Two proposed lower bounds for masses 5, 1 and 1 and charges −1, −1/2 and 5/4

In the 3D continuum (ħ = 1), three particles with masses 5, 1 and 1 and charges −1, −1/2 and 5/4 have
H = p₁²/10 + p₂²/2 + p₃²/2 + 1/(2r₁₂) − 5/(4r₁₃) − 5/(8r₂₃).
E is the bottom of the spectrum at zero total momentum, with no exchange symmetry imposed.
Test these claims.
(a) p₃² = (p₁ + p₂)² ≤ 2p₁² + 2p₂² decouples the particles, with masses 5/11 and 1/3. Dropping the repulsion, E ≥ −(5/11)·(5/4)²/2 − (1/3)·(5/8)²/2.
(b) With reduced masses the bare state is exp(−25r₁₃/24 − 5r₂₃/16), where ⟨r₁₂⟩ ≤ 5.067. Bazley's projection gives E ≥ −575/768 + min((1/2)/5.067, 75/1024).

Final and intermediate bounds are rounded outwards (lower ones down, upper ones up) unless marked otherwise, with their coefficients rounded in the safe direction and the masses around a fixed centre up. The gap comes from the printed bounds.

1. A trial state. Any state's mean energy bounds E from above. Put r₁₂ = x + y, r₁₃ = x + z, r₂₃ = y + z, with volume r₁₂r₁₃r₂₃ dx dy dz. For the weight exp(−αx − βy − γz), let Π = αβγ. In units of 1/Π³, the overlap (the integral of 1) is 2(α + β + γ)(αβ + αγ + βγ) − 4Π, and the integral of 1/r₁₂ is 2α²β² + (α + β + γ)Π. By parts, ψ = e^(−F) has ⟨p²⟩ = ⟨∇²F⟩/2. Take ψ = exp(−r₁₂/2 − 6r₁₃).
ψ² has (α, β, γ) = (13, 1, 12), Π = 156 and overlap 2·26·181 − 4·156 = 8788. 1/r₁₂ gives 2·13² + 4056 = 4394, 1/r₁₃ gives 2·156² + 4056 = 52728 and 1/r₂₃ gives 2·12² + 4056 = 4344.
Then p₁² gives (1/2)·4394 + 6·52728 = 318565, p₂² gives (1/2)·4394 = 2197 and p₃² gives 6·52728 = 316368. The kinetic energy is 0.1·318565 + (1/2)·2197 + (1/2)·316368 = 191139 and the net attraction is −(1/2)·4394 + (5/4)·52728 + (5/8)·4344 = 66428.
Multiplying the exponents by λ gives ⟨H⟩ ≤ 21.75λ² − 7.5589λ. At λ ≈ 0.1738, E ≤ −7.5589²/(4·21.75) ≤ −0.6567.

2. A bound that holds. Since p₃² = (p₁ + p₂)² = 0.405p₁² − 81p₂²/119 + (200/119)(0.595p₁ + p₂)², the kinetic energy is at least that of masses 1.66 and 3.14 around a fixed centre. Without 1/(2r₁₂) the ground state is exp(−2.075r₁₃ − 1.9625r₂₃), at −83/64 − 157/256 = −489/256, and the next level is 471/1024 higher. The bare ground state has ⟨r₁₂⟩ = 3/4.15 + 3/3.925 − (3·2.075² + 7·2.075·1.9625 + 3·1.9625²)/(2·4.0375³) ≤ 1.085, so by Cauchy–Schwarz 1/(2r₁₂) is at least (1/2)/1.085 times its projector. That lifts this one state and leaves the next level where it is.
E ≥ −489/256 + min((1/2)/1.085, 471/1024) = −1485/1024 ≥ −1.4502.

3. The claims.
(a) comes to −0.4203 (rounded down), and is false: the trial state lies at least 0.2364 below it. That raises the kinetic energy, where a lower bound has to lower it.
(b) comes to about −0.6755, which the bounds here don't decide. The argument fails. That state isn't an eigenfunction without repulsion. The term p₁·p₂ takes both signs, and a correlated state can make it negative.

Result: −1.4502 ≤ E ≤ −0.6567. The gap is 121% of the trial state's total binding, 0.6567.